The hyperfine ground state of a donor with 69 nuclei

A spin 1/2, S₁, has H = Σ A S₁·I (model values, MHz) with 1 × ⁷⁵As (I = 3/2, A = 50), 2 × ²⁹Si (I = 1/2, A = 24), 6 × ²⁹Si (I = 1/2, A = 20), 12 × ²⁹Si (I = 1/2, A = 10), 24 × ²⁹Si (I = 1/2, A = 8) and 24 × ²⁹Si (I = 1/2, A = 1). Bound the lowest energy E₀.

Bounds are rounded outwards (lower ones down, upper ones up), term by term in the sums for δ. Errors come from the printed bounds.

E₀ is at least the sum of the minima of H's parts, and for spins a ≤ b a dot product lies between −a(b+1) and ab. Nucleus by nucleus, E₀ ≥ −50×(1/2)×(3/2 + 1) − 2×24×(1/2)×(1/2 + 1) − 6×20×(1/2)×(1/2 + 1) − 12×10×(1/2)×(1/2 + 1) − 24×8×(1/2)×(1/2 + 1) − 24×1×(1/2)×(1/2 + 1) = −440.5.

Call the groups' total spins S₂ to S₇. A star of bonds has no sign problem, so by Perron–Frobenius the ground state has each at its largest size, K = 3/2 for S₂, 2×1/2 = 1 for S₃, 6×1/2 = 3 for S₄, 12×1/2 = 6 for S₅, 24×1/2 = 12 for S₆ and 24×1/2 = 12 for S₇. Lieb–Mattis gives its total spin, S = |3/2 + 1 + 3 + 6 + 12 + 12 − 1/2| = 35. The collinear state gives E₀ ≤ −(1/2)×(50×3/2 + 24×1 + 20×3 + 10×6 + 8×12 + 1×12) = −163.5, and group by group E₀ ≥ −50×(1/2)×(3/2 + 1) − 24×(1/2)×(1 + 1) − 20×(1/2)×(3 + 1) − 10×(1/2)×(6 + 1) − 8×(1/2)×(12 + 1) − 1×(1/2)×(12 + 1) = −220.

Slice the couplings into nested layers, each with one coupling to a sum of spins S(…):
  26 S₁·S₂ ≥ −26×(1/2)×(3/2 + 1) = −32.5
  4 S₁·S(2,3) ≥ −4×(1/2)×(5/2 + 1) = −7
  10 S₁·S(2,3,4) ≥ −10×(1/2)×(11/2 + 1) = −32.5
  2 S₁·S(2,3,4,5) ≥ −2×(1/2)×(23/2 + 1) = −12.5
  7 S₁·S(2…6) ≥ −7×(1/2)×(47/2 + 1) = −85.75
  S₁·S(2…7) ≥ −1×(1/2)×(71/2 + 1) = −18.25
So E₀ ≥ −188.5.

For spin 1/2 and A > 0 the ground state has every group up and the central spin down, mixed with single flip-flops. Its energy is −ΣAK/2 − δ, where the secular equation reads δ = Σ A²K/(2ΣAK + 2δ − A). Here 2ΣAK = 654 and A²K = 50²×3/2 = 3750, 24²×1 = 576, 20²×3 = 1200, 10²×6 = 600, 8²×12 = 768, 1²×12 = 12. The right side falls with δ, so upper and lower bounds alternate, starting from half the largest A:
  δ ≤ 25 gives δ ≥ 3750/654 + 576/680 + 1200/684 + 600/694 + 768/696 + 12/703 ≥ 5.73 + 0.84 + 1.75 + 0.86 + 1.1 + 0.01 = 10.29
  δ ≥ 10.29 gives δ ≤ 3750/624.58 + 576/650.58 + 1200/654.58 + 600/664.58 + 768/666.58 + 12/673.58 ≤ 6.01 + 0.89 + 1.84 + 0.91 + 1.16 + 0.02 = 10.83
  δ ≤ 10.83 gives δ ≥ 3750/625.66 + 576/651.66 + 1200/655.66 + 600/665.66 + 768/667.66 + 12/674.66 ≥ 5.993 + 0.883 + 1.83 + 0.901 + 1.15 + 0.017 = 10.774
  δ ≥ 10.774 gives δ ≤ 3750/625.548 + 576/651.548 + 1200/655.548 + 600/665.548 + 768/667.548 + 12/674.548 ≤ 5.995 + 0.885 + 1.831 + 0.902 + 1.151 + 0.018 = 10.782
So E₀ ≥ −(654/4 + 10.782) = −174.282, and E₀ ≤ −174.274.

From above, couple spins of sizes a and b to c (a ⊗ b → c), step by step. In a coupled state Sᵢ acts as gᵢS(X) (projection theorem), with g = 1 at first. Joining X to Y adds the energy G times the product S(X)·S(Y), where G = Σ A gᵢgⱼ over the bonds between them:
  Align S(2…6) to 47/2: g = 2/47 for spin 1, 3/47 for spin 3/2, 6/47 for spin 3, 12/47 for spin 6 and 24/47 for spin 12.
  S₁ with S(2…6), 1/2 ⊗ 47/2 → 23: product (552 − 0.75 − 575.75)/2 = −12.25, G = 50×(3/47) + 24×(2/47) + 20×(6/47) + 10×(12/47) + 8×(24/47) = 630/47, energy −15435/94; g scales by (0.75 − 12.25)/552 = −1/48 and 49/48.
  S(1…6) with S₇, 23 ⊗ 12 → 35: product (1260 − 552 − 156)/2 = 276, G = 1×(−1/48) = −1/48, energy −5.75.
So E₀ ≤ −15435/94 − 5.75 < −169.95, with S = 35.

Diagonalizing 7 states certifies −174.2790 ≤ E₀ ≤ −174.2789 MHz. Measured from the upper end, and relative to the 10.7789 that it gains below the collinear state, the errors are 2470% for nuclei, 424% for groups, 132% for layers, 0.029% for δ's lower bound on E₀ and 40% for the coupled state. At total Sᶻ = 35, ⟨Sᶻ⟩ ≈ −0.467 for S₁, 1.481 for S₂, 0.997 for S₃, 2.995 for S₄, 5.997 for S₅, 11.997 for S₆ and 12.000 for S₇.